Relaxation rate of a facilitated spin chain with a softened constraint

In equilibrium the sites of an infinite chain independently hold 0 or 1, with probabilities 1/3 and 2/3. Site i is redrawn at rate 1 if at least one of the sets {i + 2, i + 3} and {i − 1, i + 1, i + 2} holds only 1's, and at rate 1/20 otherwise. Bound the generator's gap Δ.

All bounds are rounded outwards (lower ones down, upper ones up). The percentage width comes from the printed bounds, as does the percentage after “at least”, which is rounded down.

Minus the generator is H = Σhᵢ, where hᵢ = g(1 − average over site i), and the rate g depends on the context, which is written with a dot for that site. Comparison with independent sites gives Δ ≥ 1/20.

On 2 free sites (in parentheses) between fixed ones, the nonzero blocks of H are
0(00,01,10,11)000 (and 7 more with this spectrum): [[4,−2,−2,0], [−1,3,0,−2], [−1,0,3,−2], [0,−1,−1,2]]/60, eigenvalues 0, 1/20 (×2), 1/10
0(00,01,10,11)011 (and 1 more with this spectrum): [[42,−40,−2,0], [−20,22,0,−2], [−1,0,41,−40], [0,−1,−20,21]]/60, eigenvalues 0, 1/20, 1, 21/20
0(00,01,10,11)110 (and 1 more with this spectrum): [[42,−2,−40,0], [−1,41,0,−40], [−20,0,60,−40], [0,−20,−20,40]]/60, characteristic polynomial x(x − 1)(60x² − 123x + 44), eigenvalues 0, 0.462, 1, 1.59
0(00,01,10,11)111 (and 1 more with this spectrum): [[4,−2,−2,0], [−1,3,0,−2], [−1,0,3,−2], [0,−1,−1,2]]/3, eigenvalues 0, 1 (×2), 2
1(00,01,10,11)100 (and 1 more with this spectrum): [[4,−2,−2,0], [−1,41,0,−40], [−1,0,3,−2], [0,−20,−1,21]]/60, characteristic polynomial x(20x − 1)(1200x² − 1320x + 101), eigenvalues 0, 1/20, (33 − √786)/60, (33 + √786)/60

On 3 free sites, the slowest blocks of H are
0(000,001,010,011,100,101,110,111)000 (and 2 more with this spectrum): [[6,−2,−2,0,−2,0,0,0], [−1,5,0,−2,0,−2,0,0], [−1,0,5,−2,0,0,−2,0], [0,−1,−1,4,0,0,0,−2], [−1,0,0,0,5,−2,−2,0], [0,−1,0,0,−1,4,0,−2], [0,0,−1,0,−1,0,4,−2], [0,0,0,−1,0,−1,−1,3]]/60, eigenvalues 0, 1/20 (×3), 1/10 (×3), 3/20
0(000,001,010,011,100,101,110,111)011: [[44,−40,−2,0,−2,0,0,0], [−20,24,0,−2,0,−2,0,0], [−1,0,43,−40,0,0,−2,0], [0,−1,−20,23,0,0,0,−2], [−1,0,0,0,43,−40,−2,0], [0,−1,0,0,−20,23,0,−2], [0,0,−1,0,−1,0,42,−40], [0,0,0,−1,0,−1,−20,22]]/60, eigenvalues 0, 1/20 (×2), 1/10, 1, 21/20 (×2), …
0(000,001,010,011,100,101,110,111)100 (and 3 more with this spectrum): [[6,−2,−2,0,−2,0,0,0], [−1,43,0,−2,0,−40,0,0], [−1,0,5,−2,0,0,−2,0], [0,−1,−1,42,0,0,0,−40], [−1,0,0,0,5,−2,−2,0], [0,−20,0,0,−1,61,0,−40], [0,0,−1,0,−1,0,4,−2], [0,0,0,−20,0,−20,−1,41]]/60, eigenvalues 0, 1/20, 0.0821, (33 − √786)/60, 0.133, …

Upper bounds. A test function Σₓe^(ikx)uₓ gives Δ ≤ f/S, its Dirichlet form over its variance, per site. Below, [w] is 1 where the string w occurs and 0 elsewhere. For u = [1010] at k = π, f sums probability × rate × |change|² over one direction of each move that contributes: 00(1→0)010 4/729 × 1/60 × 1; 10(1→0)00 4/243 × 1/60 × 1; 10(1→0)010 8/729 × 1/60 × 4; 10(1→0)011 16/729 × 1/3 × 1; 001(1→0)010 8/2187 × 1/60 × 1; 001(1→0)10 8/729 × 1/60 × 1; 101(1→0)00 8/729 × 1/60 × 1; 101(1→0)010 16/2187 × 1/60 × 4; 101(1→0)011 32/2187 × 1/3 × 1; 101(1→0)10 16/729 × 1/60 × 4; 101(1→0)11 32/729 × 1/3 × 1; 11(1→0)010 16/729 × 1/60 × 1; 11(1→0)10 16/243 × 1/60 × 1. S is the Fourier sum of the covariances at all distances, and both come from unrounded values. The best few distinct bounds from each length of string, with k the best multiple of π/2 or π/3 for each u:
u | mean | covariance at distance 0, 1, … | k | S | f | Δ ≤
[0] | 1/3 | 2/9 | 0 | 2/9 | 917/7290 | 0.567
[00] | 1/9 | 8/81, 2/81 | 0 | 4/27 | 68/729 | 17/27
[01] | 2/9 | 14/81, −4/81 | π | 22/81 | 419/2430 | 419/660
[010] | 2/27 | 50/729, −4/729, 8/729 | π | 74/729 | 199/4374 | 199/444
[110] | 4/27 | 92/729, −16/729, −16/729 | π/2 | 124/729 | 968/10935 | 242/465
[1010] | 4/81 | 308/6561, −16/6561, 56/6561, −16/6561 | π | 484/6561 | 0.03176 | 0.431
[01010] | 4/243 | 956/59049, −16/59049, 200/59049, −16/59049, … | π | 0.02513 | 0.01135 | 0.452
[101010] | 8/729 | 0.0109, −64/531441, 0.00232, −64/531441, … | π | 0.017056 | 0.0078631 | 0.462
Optimizing u on 2, 3, 7, 9 sites (2, 4, 64, 256 parameters, 0.5 s) gives Δ ≤ 0.537, 0.319, 0.214, 0.202 at k = 0.

Lower bounds. Let εₘ be the least nonzero level of m consecutive terms with the worst fixed boundary. Terms more than 3 apart commute, so their products are ≥ 0, and ‖h‖ ≤ 1. Squaring the block and adding its translates, as Knabe did, then gives Δ ≥ (mεₘ − 3²)/(m − 3), which no length below makes positive. More flexibly, a semidefinite program makes Σᵢⱼhᵢhⱼ/(m − |i − j|) − γΣhᵢ/m + Y⊗1 − 1⊗Y ≥ 0 on the block, where Y acts on the excited states of m − 1 terms, within each class of strings that they connect. Over all translates Y cancels and only distant products are missing, so H² ≥ γH and Δ ≥ γ.
m | largest matrix | εₘ ≥ | that boundary | unknowns in Y | γ | seconds
4 | 16 | 1/20 | 0…000 | 448 | fails (≈ −0.058) | 0.1
5 | 32 | 1/20 | 0…000 | 1920 | 0.0955 | 3
6 | 64 | 1/20 | 0…000 | 7936 | 0.141 | 99
7 | 128 | 0.049999 | 0…000 | – | not run | 0.1
8 | 256 | 0.049999 | 0…000 | – | not run | 0.8

What mattered at m = 5. Each version of that inequality is limited by a worst block state (uncertified), whose products at distance 0, 1, … add up to about the best γ, in units of its energy. With Y = 0 it has 61, ≈0, 13, 25, 1% of its energy on successive terms, whereas Y forces equal shares.
version | % of its energy in the leading contexts | products by distance | γ
Y = 0 | 0·111: 35, 1·111: 25, 0·011: 15, 1·011: 9, the rest: 16 | 0.844, 0.056, −0.415, −0.830, 0.014 | none
no products beyond distance 3 | 1·111: 24, 1·011: 14, 1·110: 11, 0·111: 10, the rest: 41 | 0.649, −0.041, −0.473, −0.143 | none
full | 1·111: 17, 1·011: 14, 1·110: 11, 0·111: 8, the rest: 50 | 0.5656, −0.0218, −0.3152, −0.1767, 0.0437 | 0.0955

So 0.141 ≤ Δ ≤ 0.202, a width of 30% of the upper bound. The level ε₈ ≤ 0.050001, with ≈0, ≈0, ≈0, ≈0, ≈0, ≈0, 44, 56% of its energy on successive terms (averaged over its degenerate states), lies at least 64% below Δ: the ends put it inside the bulk gap.